A two-dimensional exciton with Rashba coupling in both bands

In effective atomic units, H = ½p² + (σ_xp_y − σ_yp_x) + 0.2(τ_xp_y − τ_yp_x) − 1/r describes the relative motion at zero total momentum, with Pauli matrices σ and τ for the two carriers and no exchange. Enclose E, the lowest level with J_z = L_z + (σ_z + τ_z)/2 = 2, in the 2D continuum.

Bounds are rounded outwards (lower ones down, upper ones up), and each ε up to which W ≥ 0 is proved is rounded down. Gaps and percentages come from the printed numbers.

Without the attraction, H₀ has the lowest band ½p² − √((1.2p_y)² + (1.2p_x)²). Its minimum is at |p| = 1.2, where the energy is E₀ = −1.2²/2 = −0.72.

Absorbing the coupling into a matrix gauge field costs at most (1.44 + 1.44)/2, so the diamagnetic inequality gives E ≥ −2 − 1.44 = −3.44. Giving 0.175p² to the attraction puts its lowest level in this sector, n = 3/2, at −(2/9)/0.35. Then the band of H₀ − 0.175p² starts at −1.2²/1.3 = −72/65. Together, E ≥ −1.7427. From above, the trial function r e^(−λr) with n, m, spin = 3/2, 1, ↑↑ has ⟨H⟩ = 0.5λ² − (2/3)λ, and λ = 0.67 gives E ≤ −0.2222.

To prove E ≥ ε, show that H − ε has no negative eigenvalue. For a share t of the kinetic energy, write H − ε = [t(p² + λ²)/2 − 1/r] + W. The bracket is diagonal in the Sturmians, which are Coulomb functions with the common exponent λ and ⟨1/r⟩ = 1. Its entries are tλn − 1, with n = radial nodes + |m| + ½, so only the first few are negative. If W ≥ 0, then W ≥ WP(PWP)⁻¹PW for any projector P (Aronszajn), and with P on a few Sturmians that leaves a finite matrix. For one function φ, with w = ⟨s, Wφ⟩ on each Sturmian s, the determinant changes sign, so that one negative eigenvalue is lifted, if ⟨φ, Wφ⟩ + Σw²/(tλn − 1) < 0. Sturmians left out of a table have w = 0.

Take t = 0.281, λ = 1.8 and ε = −1.47. Then the band of H₀ − 0.1405p² starts at −1.2²/1.438 = −720/719. That is at least ε + tλ²/2 = −1.01478, so W ≥ 0. For the single Sturmian φ with n, m, spin = 3/2, 1, ↑↑,
  Wφ = [1.9413/r − 0.15 + (σ_xp_y − σ_yp_x) + 0.2(τ_xp_y − τ_yp_x)]φ.
The table has each operator's element between s and φ at λ = 1. By scaling, w is their sum with the weights −0.15/1.8 ≈ −0.083333, 1 and 0.2, plus 1.9413 for s = φ.
s (n, m, spin) | overlap | σ_xp_y − σ_yp_x | τ_xp_y − τ_yp_x | w | tλn − 1 | w²/(tλn − 1)
3/2, 1, ↑↑ | 3/2 | 0 | 0 | 1.816 | −0.2413 | −13.67
5/2, 1, ↑↑ | −√3/2 | 0 | 0 | 0.07217 | 0.2645 | 0.01969
5/2, 2, ↑↓ | 0 | 0 | √3 | 0.3464 | 0.2645 | 0.4537
5/2, 2, ↓↑ | 0 | √3 | 0 | 1.732 | 0.2645 | 11.34
The last column and ⟨φ, Wφ⟩ = 1.816 add up to −0.041 < 0. That lifts the bracket's only negative entry, so E ≥ −1.47.

Now P takes all Sturmians with n ≤ N. The upper bound is Rayleigh–Ritz's in the same shells, with its own λ, and both are checked in interval arithmetic.
N | functions | λ | t | lower | upper | gap/binding | seconds, given λ
3/2 | 1 | 1.7 | 0.3 | −1.47 | −0.2 | 2.3 | 0.008
5/2 | 4 | 1.6 | 0.267 | −1.326 | −1.05 | 0.50 | 0.009
7/2 | 8 | 1.6 | 0.253 | −1.290 | −1.235 | 0.10 | 0.009
11/2 | 16 | 1.6 | 0.246 | −1.2719 | −1.2676 | 0.0078 | 0.009
15/2 | 24 | 1.6 | 0.246 | −1.27038 | −1.27008 | 5.5e-4 | 0.01
21/2 | 36 | 1.6 | 0.246 | −1.2702741 | −1.2702695 | 8.4e-6 | 0.01
29/2 | 52 | 1.6 | 0.24 | −1.270272570 | −1.270272553 | 3.1e-8 | 0.01
The binding energy obeys 0.550272553 ≤ E₀ − E ≤ 0.550272570, and relative gaps use its lower end. The earlier lower bounds fall short of the best upper one by 394% (diamagnetic inequality), 86% (shared kinetic energy) and 36% (one-function projection).

Perturbation theory from −2/9 adds −2.08 (|m| = 2) at second order. Its total, −2.30, is below the best lower bound by 187% of the binding energy.

At N = 15/2 and λ = 1.6, a small t leaves more Sturmians with tλn < 1, and a large t makes W ≥ 0 fail sooner:
t | 1/(tλ) | W ≥ 0 is proved up to ε = | lower
0.02 | 31.3 | −0.7603 | none found
0.06 | 10.4 | −0.8428 | none found
0.1 | 6.25 | −0.9280 | −1.2732
0.246 | 2.54 | −1.2698 | −1.27038
0.49 | 1.28 | −2.0390 | −2.040

The best Ritz function's moments (uncertified), with the first trial's in brackets, are ⟨1/r⟩ ≈ 0.744 (0.447), ⟨r⟩ ≈ 1.68 (2.99), ⟨σ_xp_y − σ_yp_x⟩ ≈ −1.52 (0), ⟨τ_xp_y − τ_yp_x⟩ ≈ −1.39 (0), ⟨σ_z⟩ ≈ 0.102 (1.00) and ⟨σ·τ⟩ ≈ 0.948 (1.00). The weights of abs(m) = 1, 2 and 3 are 0.3933, 0.4672 and 0.1395.

Other levels, bounded the same way:
sector | level | lower | upper | level − E ≥ | ≤
J_z = 0, even mirror parity | 1 | −3.22879 | −3.22874 | −1.95852 | −1.95846
J_z = 0, odd mirror parity | 1 | −2.58498 | −2.58496 | −1.31471 | −1.31468
J_z = 1 | 1 | −2.95436 | −2.95430 | −1.68409 | −1.68402

The sector's lowest level of H + g(σ_xp_y − σ_yp_x) is concave in g, and its slope is the mean ⟨σ_xp_y − σ_yp_x⟩. So the chords between lower bounds at ±g and E ≤ −1.270272553 enclose that mean.
g | lower at g | lower at −g | mean ≥ | ≤
0.3 | −1.769075916 | −0.858086622 | −1.67 | −1.37
0.03 | −1.316256499 | −1.225154220 | −1.533 | −1.503
0.003 | −1.274832012 | −1.265721783 | −1.5199 | −1.5169